Extinction rate of a population with infection, one-way infection and triplet annihilation

Each site of an infinite chain is empty (0) or holds a particle (1). Strings of adjacent sites change as follows:
1 → 0 at rate 1
10 → 11 and 01 → 11 at rate 0.5 each
10 → 11 at rate 0.25
111 → 000 at rate 1
Bound the gap α above the empty state: the supremum of the rates at which the mean particle number decays exponentially from every finite start.

Bounds are rounded outwards (lower ones down, upper ones up). The percentage width comes from the printed bounds.

Let [w] count the occurrences of a pattern w, with * for any site, and let a prime denote the expected rate of change. Empty sites can be eliminated, as in [10] = [1] − [11]. Then
[1]′ = 0.25[1] − 1.25[11] − 3[111]
[11]′ = 1.25[1] − 3.25[11] + 1.25[1*1] − 3.25[111] − 2[1111]
[1*1]′ = 1.25[11] − 2[1*1] − 2.25[111] + 1.25[1**1] − 0.5[1*11] − 0.75[11*1] − 2[1111] − [1*111] − [111*1]
[111]′ = 1.25[11] + 1.25[1*1] − 6.5[111] + 0.75[1*11] + 0.5[11*1] − 3.25[1111] − 2[11111]

Lower bounds. These equations need not close. It is enough to find a combination F, at least a multiple of the particle number, with F′ ≤ −γF in every finite configuration; then α ≥ γ.
- F = [1] has F′ = 0.25[1] − 1.25[11] − 3[111]. On the configurations 1, 11, 101, 111, 1001, 1011, 1101, 1111, −F′/F is −0.25, 0.38, −0.25, 1.58, −0.25, 0.17, 0.17, 2.19. In general −F′ + 0.25F = 1.25[11] + 3[111] ≥ 0, which does not show decay.
- F = 12[1] − 5[11] = 7[1] + 5[01] has F′ = −3.25[1] + 1.25[11] − 6.25[1*1] − 19.75[111] + 10[1111]. On the configurations 1, 11, 101, 111, 1001, 1011, 1101, 1111, −F′/F is 0.27, 0.28, 0.53, 1.28, 0.27, 0.48, 0.48, 1.55. In general −F′ − 0.27F = 0.01[1] + 0.1[11] + 6.25[101] + 16[111] + 10[0111] ≥ 0, so α ≥ 0.27.
- F = 30[1] − 15[11] − 8[1*1] + 4[111] = 11[1] + 11[01] + 8[001] + 4[011] has F′ = −11.25[1] + 6.25[11] + 2.25[1*1] − 49.25[111] − 10[1**1] + 7[1*11] + 8[11*1] + 33[1111] + 8[1*111] + 8[111*1] − 8[11111]. On the configurations 1, 11, 101, 111, 1001, 1011, 1101, 1111, −F′/F is 0.38, 0.36, 0.39, 1.22, 0.54, 0.42, 0.41, 1.23. In general −F′ − 0.36F = 0.025[1] + 1.055[101] + 2.015[111] + 0.425[0010] + 32[0111] + 10[1001] + 2.575[1011] + 8[00111] + 2[01101] + 8[01111] + 6[11100] ≥ 0, so α ≥ 0.36.

Upper bounds. Ending the process once its particles span more than 3 sites only speeds the decay. The shapes 1, 11, 101, 111 then have the generator G = [[−2.25,1.25,0,0], [2,−3.25,0,1.25], [2,0,−4.5,1.25], [0,2,1,−5.25]]. The vector f = (53, 62, 41, 37) has −Gf = (41.75, 49.25, 32.25, 29.25) ≤ 0.795f, so α ≤ 0.795. Widths 2, 4, 6, 9, 12 with f optimized give 1.10, 0.655, 0.577, 0.5549, 0.55202 (the last in 5 s).

An F with F′ ≥ −γF likewise gives α ≤ γ. Linear programs over the patterns up to each length, verified in integers, give:
length | α ≥ | α ≤ | seconds
1 | fails (≈ −0.25) | 4.00 | 0.3
2 | 0.275 | 1.45 | 0.2
3 | 0.371 | 1.10 | 0.2
4 | 0.528 | 0.721 | 0.3
5 | 0.5450 | 0.619 | 0.4
6 | 0.5499 | 0.581 | 0.8
8 | 0.55149 | 0.5580 | 11

So 0.55149 ≤ α ≤ 0.55202, a width of 0.096% of the upper bound. Of the lengths tried, 2 is the first to prove exponential extinction.